Is there a gap in a qutrit chain with the moves 02 ↔ 21 and 11 ↔ 12?

Each site of an infinite chain has the states |0⟩, |1⟩, |2⟩, and H = Σhᵢ, where hᵢ acts on 2 consecutive sites as P₁ + P₂ + 2P₃, with orthogonal projectors on
P₁: |02⟩ + 2|21⟩
P₂: 3|11⟩ + |12⟩
P₃: the span of |10⟩, |20⟩, |22⟩
Bound Δ, the infimum of the positive spectrum over all finite defects and domain walls between zero-energy states.

All bounds are rounded outwards (lower ones down, upper ones up). The percentage width comes from the printed bounds, as does the percentage after “at least”, which is rounded down.

Up to period 3, the repeating pattern on which no term acts is 0.

Upper bounds. H maps a finite defect in such patterns only to other shapes and positions of it, and any positive level among these is at least Δ. A search of hundreds of defects for low levels gave these examples:
- …000 101011 000… and …000 101012 000… form a closed class, which stays in place. On it 10H = [[69,3], [3,61]]. Here the lowest level is 6.
- …000 1011 000… and …000 1012 000… form a closed class, which stays in place. On it 10H = [[49,3], [3,41]]. Here the lowest level is 4.
- …000 1 000… cannot move. On it H = 2.

On 3 sites, h₁+h₂ splits the strings on which it acts into connected classes:
002 021 022 211 212: [[2,4,0,0,0], [4,10,0,4,0], [0,0,22,0,4], [0,4,0,17,3], [0,0,4,3,9]]/10, characteristic polynomial 625x⁵ − 3750x⁴ + 7900x³ − 6850x² + 2103x − 36, eigenvalues 0.0182, 0.679, 1.03, 1.94, …
010 (and 4 more with this spectrum): 2
011 012: [[9,3], [3,1]]/10, eigenvalues 0, 1
020 210 (and 2 more with this spectrum): [[11,2], [2,14]]/5, eigenvalues 2, 3
102 111 112 121 122: [[22,0,0,4,0], [0,18,3,3,0], [0,3,10,0,3], [4,3,0,9,0], [0,0,3,0,21]]/10, characteristic polynomial 2500x⁵ − 20000x⁴ + 61050x³ − 87800x² + 58713x − 14607, eigenvalues 0.678, 0.877, 1.92, 2.19, …
220 (and 1 more with this spectrum): 4

A short certificate, checked exactly, is M = 0.9{h₁,h₂} + 0.1{h₂,h₃} + {h₁,h₃} + ΣᵢΣ_P aᵢ(P) g(P) Pᵢ ≥ 0, where h = Σg(P) P:
projector | g | a₁, a₂, a₃ | g − Σa
P₁ | 1 | −0.9, 0.26, 0.14 | 1.5
P₂ | 1 | −1.2, 0.02, 0.68 | 1.5
P₃ | 2 | 0.05, 0.35, 0.1 | 1.5
The anticommutators have total weight 1 at each distance up to 2, as in H², and farther terms commute and have products ≥ 0. So the translates of M add up to at most H² − 1.5H, and Δ ≥ 1.5.

Lower bounds. Let εₘ be the least nonzero level of m consecutive terms with open ends. Terms more than 1 apart commute, so their products are ≥ 0, and ‖h‖ ≤ 2. Squaring the block and adding its translates, as Knabe did, then gives Δ ≥ (mεₘ − 2)/(m − 1), which no length below makes positive. More flexibly, a semidefinite program makes Σᵢⱼhᵢhⱼ/(m − |i − j|) − γΣhᵢ/m + Y⊗1 − 1⊗Y ≥ 0 on the block, where Y acts on the excited states of m − 1 terms, within each class of strings that they connect. Over all translates Y cancels and only distant products are missing, so H² ≥ γH and Δ ≥ γ.
m | largest matrix | εₘ ≥ | in the class of | unknowns in Y | γ | seconds
2 | 5 | 0.0181 | 002 | 5 | fails (≈ −0.39) | 0.02
3 | 13 | 0.0195 | 0002 | 47 | 1.984 | 0.1
4 | 34 | 0.0196 | 00002 | 283 | 1.99999 | 0.3
5 | 89 | 0.0196 | 000002 | – | not run | 0.1
6 | 233 | 0.0196 | 0000002 | – | not run | 0.3

What mattered at m = 4. Each version of that inequality is limited by a worst block state (uncertified), whose products at distance 0, 1, … add up to about the best γ, in units of its energy. With Y = 0 it has <1, 4, 55, 41% of its energy on successive terms, whereas Y forces equal shares.
version | % of its energy in the leading parts of h | products by distance | γ
Y = 0 | P₁: 66, P₂: 33, P₃: 1 | 1.005, −1.388, 0.116, 0.005 | none
no products beyond distance 1 | P₁: 80, P₃: 11, P₂: 9 | 1.109, −0.399 | 0.710
full | P₃: 100 | 2.000, ≈0, ≈0, ≈0 | 1.99999

So 1.99999 ≤ Δ ≤ 2, a width of under 0.001% of the upper bound. The level ε₆ ≤ 0.0197, with ≈0, ≈0, <1, 5, 53, 42% of its energy on successive terms, lies at least 99% below Δ: the ends put it inside the bulk gap.